A moment bootstrap for the spinless t–V model on a two-dimensional net with 14-rings and five sites per cell at n = 1/2

Spinless fermions move on an infinite two-dimensional lattice with sites A, B, C, D and E in each cell. Each cell's bonds, with the far end's cell offset in brackets, are of four types:
  α: A–D, A–E(0,1)
  β: B–C
  γ: C–D, C–E
  δ: B–B(1,1)
Coordination numbers are 2 for A, D and E, and 3 for B and C.

  H = Σ_bonds [−t T_ij + V q_i q_j],

with T_ij = c†_i c_j + h.c. and q_i = n_i − ½. Here t = 1 and V = 2. There are n = 1/2 fermions per site, or 5/2 per cell, and e is the ground-state energy per site. Which families of operators raise the lower bound on e most?

Bounds on e are rounded outwards (lower ones down, upper ones up), and a tiny safety margin can shift even round values. Gaps and percentages come from the rounded bounds.

For any operators O_a, the matrix ⟨O_a† O_b⟩ is positive semidefinite. The expectation values (moments) of a ground state averaged over the symmetries of H, particle–hole included, obey this. So the least energy of all symmetric moments that do, and that have the given density, is a lower bound, which a sum of squares certifies. Sites are named by position, so B10 is site B of cell (1,0). The equations of motion
  [c(A00), H] = −[c(D00) + c(E01)] + 2 [q(D00) + q(E01)] c(A00),
  [c(B11), H] = −[c(B00) + c(C11) + c(B22)] + 2 [q(B00) + q(C11) + q(B22)] c(B11),
  [c(C00), H] = −[c(B00) + c(D00) + c(E00)] + 2 [q(B00) + q(D00) + q(E00)] c(C00)
suggest which O to try.

Positive density matrices on single bonds, kept throughout, give e ≥ −1.8001. At that optimum the amplitudes g = ⟨c†_i c_j⟩ around site B have Σg² = 3 × 0.500² ≈ 0.750, above Pauli's limit ⟨n⟩(1 − ⟨n⟩) = 0.500 × 0.500 ≈ 0.250. Operators are taken from windows: those of radius 0 to 6, counted in bonds, around the site B00 hold 1, 4, 10, 20, 34, 52 and 76 sites. Taking as O every c_i and c†_i in the largest window gives −1.2895. With windows of radius 0, 1, 2, 3, 5 and 6 this bound is −1.8001, −1.6450, −1.4559, −1.3473, −1.2939 and −1.2895.

Upper bounds come from trial states. Uncorrelated sites, filled at random, have energy 0. A Hartree–Fock state in a doubled cell (densities that differ by up to 0.71 on equivalent sites) gives e ≤ −0.9407. Separate strips holding 17/18 of the bonds, in matrix-product states of bond dimension 50, give e ≤ −0.9010. A gap is the distance from a lower bound to −0.9407, relative to the energy 0.9407 gained over the uncorrelated sites.

Each round now tries every remaining family and keeps the best. One-site operators fill the window of radius 5, and the others that of radius 4, which has 33 bonds. Here a pair i, j is a bond; a triple i, j, k is any three connected sites; l is two bonds from i. Adjoints are included. The 6-site ρ is the density matrix of the sites A00 B00 C00 D00 E00 B11, B00 B11 C11 D11 E11 B22 and A00 B00 C00 D00 E00 E01. A ground state also has ⟨[H, O]⟩ = 0, which is tried for number-conserving O of low degree whose equation needs no new moments. Trials above a size limit were skipped. Each entry is the rise of the rounded lower bound, in percent of the distance 0.3488 from −1.2895 to the upper bound, and 0 stands for anything under 0.05.
family | new moments at first | round 1 | round 2 | round 3 | round 4
{n_i, c†_i c_j} | 301 | 74.9 | 2.4 | 1.0 | kept
c_i c_j | 83 | 0 | 0 | 0 | 0
q_i c_j | 397 | 81.0 | kept | kept | kept
q_i q_j | 83 | 0 | 0 | 0 | 0
c†_i c_j c_k | 886 | 0 | not tried | not tried | not tried
c_i c_j c_k | 79 | 0 | 0.3 | 0 | 0
c†_i c_l | 265 | 0 | 0 | 0 | not tried
c_i c_l | 132 | 0 | 0 | 0 | 0
q_i c_l | 601 | 0 | 4.4 | not tried | not tried
6-site ρ | 423 | 80.1 | 5.2 | kept | kept
⟨[H, O]⟩ = 0 | 0 | no equations | 0.1 | 0.3 | 0.3
Once q_i c_j is in, the gain from q_i c_l grows from 0% to 4.4%. Most of what 6-site ρ offered in round 1 is also supplied by q_i c_j. Most of what {n_i, c†_i c_j} offered in round 1 is also supplied by q_i c_j.

In the ladder each row adds to those above it. The last columns are some uncertified means at one optimum. Sums and limits use their unrounded values.
added | moments | largest matrix | seconds for this solve alone | lower bound | gap | T_ij on α | T_ij on β | T_ij on γ | q_i q_j on γ | T_ij on δ | Σg² | Pauli's limit
bonds only | 8 | 2 | <0.1 | −1.8001 | 91% | 1.000 | 1.000 | 1.000 | −0.250 | 1.000 | 0.750 | 0.250
c_i | 112 | 76 | <0.1 | −1.2895 | 37% | 0.655 | 0.437 | 0.577 | −0.250 | 0.546 | 0.197 | 0.250
q_i c_j | 509 | 142 | 0.6 | −1.0068 | 7.0% | 0.613 | 0.340 | 0.500 | −0.171 | 0.481 | 0.145 | 0.250
6-site ρ | 892 | 142 | 1 | −0.9886 | 5.1% | 0.604 | 0.364 | 0.500 | −0.156 | 0.484 | 0.150 | 0.250
{n_i, c†_i c_j} | 1160 | 142 | 2 | −0.9850 | 4.7% | 0.605 | 0.365 | 0.505 | −0.154 | 0.480 | 0.149 | 0.250
⟨[H, O]⟩ = 0 | 1160 | 142 | 2 | −0.9839 | 4.6% | 0.611 | 0.355 | 0.513 | −0.151 | 0.477 | 0.145 | 0.250

From the bound −0.9839 after round 4, leaving out c_i costs 0.0160; q_i c_j costs 0.0155; 6-site ρ costs 0.0129; {n_i, c†_i c_j} costs 0.0035; ⟨[H, O]⟩ = 0 costs 0.0011.

The gap 0.0432 of the best bound splits among the terms of H by the difference of their uncertified means:
term | coefficient per site | mean in the bound | in the best trial state | part of the gap
T_ij on α bonds | −0.4 | 0.6113 | 0.5738 | 0.0150
q_i q_j on α bonds | 0.8 | −0.1650 | −0.1671 | −0.0017
T_ij on β bonds | −0.2 | 0.3554 | 0.3600 | −0.0009
q_i q_j on β bonds | 0.4 | −0.1254 | −0.1446 | −0.0077
T_ij on γ bonds | −0.4 | 0.5134 | 0.4544 | 0.0236
q_i q_j on γ bonds | 0.8 | −0.1509 | −0.1507 | 0.0002
T_ij on δ bonds | −0.2 | 0.4772 | 0.3955 | 0.0163
q_i q_j on δ bonds | 0.4 | −0.1617 | −0.1656 | −0.0016

Result: −0.9839 ≤ e ≤ −0.9407, a gap of 4.6%.